A strict-correlation bound on the ground state of four electrons hopping on 9 sites in a row

A finite lattice model has four spin-polarized electrons, at most one per site. The sites are at A 0, B 1, C 2, D 3, E 4, F 5, G 6, H 7, J 8. The Coulomb pair energy 120/r is rounded to w = 120, 60, 40, 30, 24, 20, 17, 15 at distances r = 1, 2, 3, 4, 5, 6, 7, 8. An attraction −w to each of B, C and H (−170 on the site itself) gives the rounded site energies v = A −197, B −310, C −314, D −210, E −140, F −130, G −174, H −214, J −157. With n_i counting the particles on site i, the Hamiltonian is Ĥ = T + Σ v_i n_i + W, where W is the total repulsion and T hops with amplitude −t = −30 along the bonds AB, BC, CD, DE, EF, FG, GH, HJ. E₀ is its lowest eigenvalue.

Bounds are rounded outwards (lower ones down, upper ones up). Gaps come from the printed numbers.

The pair energies are
    B   C   D   E   F   G   H   J
A 120  60  40  30  24  20  17  15
B     120  60  40  30  24  20  17
C         120  60  40  30  24  20
D             120  60  40  30  24
E                 120  60  40  30
F                     120  60  40
G                         120  60
H                             120

Upper bounds. Without hopping, the best configuration (list of occupied sites) is BCGJ, with repulsion 120 + 24 + 17 + 30 + 20 + 60 = 271 and site energy −955, so E₀ ≤ −684. A trial vector from diagonalizing 126 states gives E₀ ≤ −775.72, with ⟨n⟩ = A 0.24, B 0.78, C 0.88, D 0.17, E 0.23, F 0.36, G 0.35, H 0.63, J 0.37 (rounding makes them total 4.01). Gaps are relative to the 91.72 that hopping gains.

Lower bounds. For any potential u, Ĥ = (T + Σ (v_i + u_i) n_i) + (W − Σ u_i n_i). The first part describes free fermions, and is at least the sum of its lowest filled levels, which are rounded down here. The second is classical, and is at least its minimum over the 126 configurations.
1. Take u = 0. The filled levels sum to −348.43 − 292.45 − 240.47 − 214.68 = −1096.03. The classical minimum is 199, at ACFJ (tied with ADGJ). So E₀ ≥ −897.03 (gap 132%).
2. Take u = −v, which leaves bare hopping. The filled levels sum to −57.07 − 48.55 − 35.27 − 18.55 = −159.44. The classical minimum is 271 − 955 = −684, at BCGJ. So E₀ ≥ −843.44 (gap 74%).
3. Take the mean field of the trial occupations, Σ_{j≠i} w_ij ⟨n_j⟩, rounded and shifted: u = (36, 36, 34, 97, 56, 41, 56, 7, 0). The filled levels sum to −312.37 − 255.05 − 228.32 − 153.22 = −948.96. The classical minimum is 199 − 189 = 10, at ADGJ. So E₀ ≥ −938.96 (gap 178%).
4. Maximize over u, which is Kohn–Sham theory with the strictly correlated functional, and round: u = (50, 120, 124, 78, 18, 11, 30, 42, 0). The filled levels sum to −230.44 − 207.35 − 185.07 − 167.92 = −790.78. The classical minimum is 287 − 290 = −3, at ABDH (tied with ACDH, ACEH, BCFH, BCGJ and BDGJ). So E₀ ≥ −793.78 (gap 20%).

Before u is rounded, mixtures of the free ground states and of the classical minima share one density, A 0.27, B 0.74, C 0.77, D 0.25, E 0.24, F 0.33, G 0.40, H 0.60, J 0.40 (uncertified). The determinant of the filled levels is itself a trial state, with energy at most −768.1. The gap of 18.06 has two sources: the trial vector lies 4.33 above step 4's sum of levels and 13.73 above its classical minimum. Eight of the vector's likeliest configurations are
configuration | repulsion W | Σu | W − Σu above its minimum | probability
BCFH | 120 + 30 + 20 + 40 + 24 + 60 = 294 | 297 | 0 | 0.161
BCGJ | 120 + 24 + 17 + 30 + 20 + 60 = 271 | 274 | 0 | 0.116
BCEH | 120 + 40 + 20 + 60 + 24 + 40 = 304 | 304 | 3 | 0.114
BCGH | 120 + 24 + 20 + 30 + 24 + 120 = 338 | 316 | 25 | 0.093
BCFJ | 120 + 30 + 17 + 40 + 20 + 40 = 267 | 255 | 15 | 0.071
ACFH | 60 + 24 + 17 + 40 + 24 + 60 = 225 | 227 | 1 | 0.048
ACEH | 60 + 30 + 17 + 60 + 24 + 40 = 231 | 234 | 0 | 0.040
BCDH | 120 + 60 + 20 + 120 + 24 + 30 = 374 | 364 | 13 | 0.032

Changing the hopping, with u optimized anew and each gap relative to that hopping's gain:
t | E₀ ≥, with u = 0 | E₀ ≥, best u | E₀ ≤ | gap
2 | −849.3 | −686.12 | −685.01 | 110%
8 | −853.1 | −703.67 | −696.27 | 60%
20 | −872.2 | −749.23 | −735.40 | 27%
30 | −897.1 | −793.78 | −775.72 | 20%
80 | −1098.2 | −1040.54 | −1011.73 | 8.8%
200 | −1707.5 | −1662.74 | −1629.57 | 3.5%